Charge transfer with three strictly correlated electrons on 6 sites of a simple cubic lattice

A finite lattice model has three electrons, at most one per site. The sites are A (0,1,0), B (1,1,0), C (1,1,1), D (1,0,2), E (1,1,2), F (1,2,2). The Coulomb pair energy 60/r is rounded to w = 60, 42, 30, 27, 24 at squared distances r² = 1, 2, 4, 5, 6. For 0 ≤ x ≤ 0.8 the mean occupations are ρ = A 1 − x, B 0.8 − x, C 0.5, D 0.3, E 0.2 + x, F 0.2 + x. A plan is a mixture of configurations (lists of occupied sites) with these means, and V(x) is the least mean repulsion of any plan.

The pair energies are
   B  C  D  E  F
A 60 42 24 27 24
B    60 27 30 27
C       42 60 42
D          60 30
E             60

Lower bounds. For a potential u on the sites, let c be the least of repulsion minus summed u over the 20 configurations. Averaging over a plan gives V(x) ≥ c + Σ u_i ρ_i(x), a line of slope u_E + u_F − u_A − u_B. Each u below is optimal at the stated x, and a configuration that attains c is in brackets.
1. At x = 0, u = (33, 54, 51, 0, 6, 0) has c = 162 − 138 = 24 (ABC) and Σuρ = 102.9 − 81x, so V ≥ 126.9 − 81x.
2. At x = 0.8, u = (0, 6, 51, 39, 87, 39) has c = 111 − 126 = −15 (ADE) and Σuρ = 67.2 + 120x, so V ≥ 52.2 + 120x.
3. Lines 1 and 2 cross at x ≈ 0.37, where u = (12, 18, 30, 0, 33, 12) has c = 117 − 63 = 54 (ABE) and Σuρ = 50.4 + 15x, so V ≥ 104.4 + 15x.
4. Lines 1 and 3 cross at x ≈ 0.23, where u = (12, 33, 45, 0, 21, 0) has c = 117 − 66 = 51 (ABE) and Σuρ = 65.1 − 24x, so V ≥ 116.1 − 24x.
5. Lines 2 and 3 cross at x ≈ 0.50, where u = (0, 6, 36, 6, 39, 18) has c = 129 − 75 = 54 (ACE) and Σuρ = 36 + 51x, so V ≥ 90 + 51x.
6. Lines 1 and 4 cross at x ≈ 0.19, where u = (27, 48, 45, 0, 6, 0) has c = 111 − 75 = 36 (ABD) and Σuρ = 89.1 − 69x, so V ≥ 125.1 − 69x.
7. Lines 2 and 5 cross at x ≈ 0.55, where u = (0, 6, 51, 33, 81, 33) has c = 129 − 132 = −3 (ACE) and Σuρ = 63 + 108x, so V ≥ 60 + 108x.
8. Lines 5 and 7 cross at x ≈ 0.53, where u = (0, 6, 36, 18, 51, 18) has c = 129 − 87 = 42 (ACE) and Σuρ = 42 + 63x, so V ≥ 84 + 63x.

Upper bounds. At both ends, and wherever the highest line changes, a plan attains it:
x = 0: 0.3 ABC + 0.3 ABD + 0.2 ABE + 0.2 ACF costs 0.3·162 + 0.3·111 + 0.2·117 + 0.2·108 = 126.9.
Lines 1 and 6, x = 1.8/12 = 0.15: 0.35 ABE + 0.2 ACF + 0.15 ABD + 0.15 ACD + 0.15 BCF costs 0.35·117 + 0.2·108 + 0.15·111 + 0.15·108 + 0.15·129 = 114.75.
Lines 6 and 4, x = 9/45 = 0.2: 0.4 ABE + 0.2 ACD + 0.2 ACF + 0.1 BCF + 0.1 BDF costs 0.4·117 + 0.2·108 + 0.2·108 + 0.1·129 + 0.1·84 = 111.3.
Lines 4 and 3, x = 11.7/39 = 0.3: 0.3 ACE + 0.3 BDF + 0.2 ABE + 0.2 ACF costs 0.3·129 + 0.3·84 + 0.2·117 + 0.2·108 = 108.9.
Lines 3 and 5, x = 14.4/36 = 0.4: 0.4 ACE + 0.2 BDF + 0.2 BEF + 0.1 ACF + 0.1 ADF costs 0.4·129 + 0.2·84 + 0.2·117 + 0.1·108 + 0.1·78 = 110.4.
Lines 5 and 8, x = 6/12 = 0.5: 0.3 ACE + 0.3 BEF + 0.2 CDF + 0.1 ADF + 0.1 AEF costs 0.3·129 + 0.3·117 + 0.2·114 + 0.1·78 + 0.1·111 = 115.5.
Lines 8 and 7, x = 24/45 = 8/15: 4/15 BEF + 4/15 CDF + 7/30 ACE + 0.2 AEF + 1/30 ADE costs (4/15)·117 + (4/15)·114 + (7/30)·129 + 0.2·111 + (1/30)·111 = 117.6.
Lines 7 and 2, x = 7.8/12 = 0.65: 0.35 CEF + 0.2 AEF + 0.15 ADE + 0.15 BEF + 0.15 CDF costs 0.35·162 + 0.2·111 + 0.15·111 + 0.15·117 + 0.15·114 = 130.2.
x = 0.8: 0.5 CEF + 0.3 DEF + 0.2 AEF costs 0.5·162 + 0.3·150 + 0.2·111 = 148.2.
Mixing neighbouring plans attains it in between, so V is exact throughout. Its greatest sag below its end-to-end chord is 27.15, and relative to that the largest gap was 49% with 2 lines, 13% with 3 or 4, 4.5% with 5 or 6 and 1.2% with 7.

At a kink two potentials are optimal, so their difference stops a combination of counts n from fluctuating:
x | slope | in every optimal plan
0.15 | −81 → −69 | n(DEF) = 1
0.2 | −69 → −24 | n(E) − n(AB) = −1
0.3 | −24 → 15 | 9n(EF) + 5n(AD) = 14
0.4 | 15 → 51 | n(AB) = 1
0.5 | 51 → 63 | n(DE) = 1
8/15 | 63 → 108 | n(E) − n(AB) = 0
0.65 | 108 → 120 | n(DEF) = 2
For any bias b between −69 and −24, V(x) − bx is least at x = 0.2.